Is there a gap in a qubit chain with the move 001 ↔ 010?

Each site of an infinite chain has the states |0⟩, |1⟩, and H = Σhᵢ, where hᵢ acts on 3 consecutive sites as P₁ + P₂, with orthogonal projectors on
P₁: |001⟩ − |010⟩
P₂: the span of |011⟩, |100⟩, |111⟩
Bound Δ, the infimum of the positive spectrum over all finite defects and domain walls between zero-energy states.

All bounds are rounded outwards (lower ones down, upper ones up). The percentage width comes from the printed bounds, as does the percentage after “at least”, which is rounded down.

The moves conserve the count N(1). Up to period 3, the repeating pattern on which no term acts is 0.

Upper bounds. H maps a finite defect in such patterns only to other shapes and positions of it, and any positive level among these is at least Δ (z is the Bloch phase per step, tried at ±1). A search of hundreds of defects for low levels gave this example:
- …000 1 000… only hops, in steps of 1. On it 2H = 4 − z − z⁻¹. At z = 1 this is 1.

On 4 sites, h₁+h₂ splits the strings on which it acts into connected classes:
0001 0010 0100: [[1,−1,0], [−1,2,−1], [0,−1,3]]/2, characteristic polynomial (x − 1)(4x² − 8x + 1), eigenvalues (2 − √3)/2, 1, (2 + √3)/2
0011 0101 (and 1 more with this spectrum): [[3,−1], [−1,1]]/2, characteristic polynomial 2x² − 4x + 1, eigenvalues (2 − √2)/2, (2 + √2)/2
0110 (and 4 more with this spectrum): 1
0111 (and 1 more with this spectrum): 2

On 5 sites, h₁+h₂+h₃ has these classes:
00001 00010 00100 01000: [[1,−1,0,0], [−1,2,−1,0], [0,−1,4,−1], [0,0,−1,3]]/2, characteristic polynomial (x − 1)(2x³ − 8x² + 8x − 1), eigenvalues 0.145, 1, 1.40, 2.45
00011 00101 00110 01001 01010: [[3,−1,0,0,0], [−1,2,0,−1,0], [0,0,3,0,−1], [0,−1,0,4,−1], [0,0,−1,−1,2]]/2, characteristic polynomial (4x² − 10x + 5)(4x³ − 18x² + 23x − 7), eigenvalues 0.443, (5 − √5)/4, 1.63, (5 + √5)/4, …
00111 01011: [[5,−1], [−1,3]]/2, characteristic polynomial 2x² − 8x + 7, eigenvalues (4 − √2)/2, (4 + √2)/2
01100 (and 4 more with this spectrum): 2
01101 (and 5 more with this spectrum): 1
01111 (and 1 more with this spectrum): 3
10001 10010 10100: [[3,−1,0], [−1,4,−1], [0,−1,3]]/2, eigenvalues 1, 3/2, 5/2
10011 10101: [[5,−1], [−1,1]]/2, characteristic polynomial x² − 3x + 1, eigenvalues (3 − √5)/2, (3 + √5)/2
11001 11010: [[3,−1], [−1,1]]/2, characteristic polynomial 2x² − 4x + 1, eigenvalues (2 − √2)/2, (2 + √2)/2

A short certificate, checked exactly, is M = 0.8{h₁,h₂} + 0.2{h₂,h₃} + {h₁,h₃} + ΣᵢΣ_P aᵢ(P) Pᵢ ≥ 0, where h = ΣP:
projector | a₁, a₂, a₃ | 1 − Σa
P₁ | 0.25, 0.25, 0.16 | 0.34
P₂ | 0.01, 0.25, 0.4 | 0.34
The anticommutators have total weight 1 at each distance up to 2, as in H², and farther terms commute and have products ≥ 0. So the translates of M add up to at most H² − 0.34H, and Δ ≥ 0.34.

Lower bounds. Let εₘ be the least nonzero level of m consecutive terms with open ends. Terms more than 2 apart commute, so their products are ≥ 0, and ‖h‖ ≤ 1. Squaring the block and adding its translates, as Knabe did, then gives Δ ≥ (mεₘ − 2²)/(m − 2), which no length below makes positive. More flexibly, a semidefinite program makes Σᵢⱼhᵢhⱼ/(m − |i − j|) − γΣhᵢ/m + Y⊗1 − 1⊗Y ≥ 0 on the block, where Y acts on the excited states of m − 1 terms, within each class of strings that they connect. Over all translates Y cancels and only distant products are missing, so H² ≥ γH and Δ ≥ γ.
m | largest matrix | εₘ ≥ | in the class of | unknowns in Y | γ | seconds
3 | 5 | 0.1453 | 00001 | 19 | 0.761 | 0.1
4 | 9 | 0.1463 | 000001 | 53 | 0.999999 | 0.2
5 | 14 | 0.1464 | 0000001 | – | not run | 0.05
6 | 28 | 0.1464 | 00000001 | – | not run | 0.07
7 | 48 | 0.1464 | 000000001 | – | not run | 0.1
8 | 90 | 0.1464 | 0000000001 | – | not run | 0.2
9 | 165 | 0.1464 | 00000000001 | – | not run | 0.5

What mattered at m = 4. Each version of that inequality is limited by a worst block state (uncertified), whose products at distance 0, 1, … add up to about the best γ, in units of its energy. With Y = 0 it has <1, 4, 59, 37% of its energy on successive terms, whereas Y forces equal shares.
version | % of its energy in the leading parts of h | products by distance | γ
Y = 0 | P₁: 83, P₂: 17 | 1.000, −1.266, 0.210, ≈0 | none
no products beyond distance 2 | P₂: 68, P₁: 32 | 1.000, −0.310, 0.182 | 0.871
full | P₂: 100 | 1.000, ≈0, ≈0, ≈0 | 0.999999

So 0.999999 ≤ Δ ≤ 1, a width of under 0.001% of the upper bound. The level ε₉ ≤ 0.1465, with ≈0, ≈0, ≈0, ≈0, ≈0, <1, 5, 57, 38% of its energy on successive terms, lies at least 85% below Δ: the ends put it inside the bulk gap.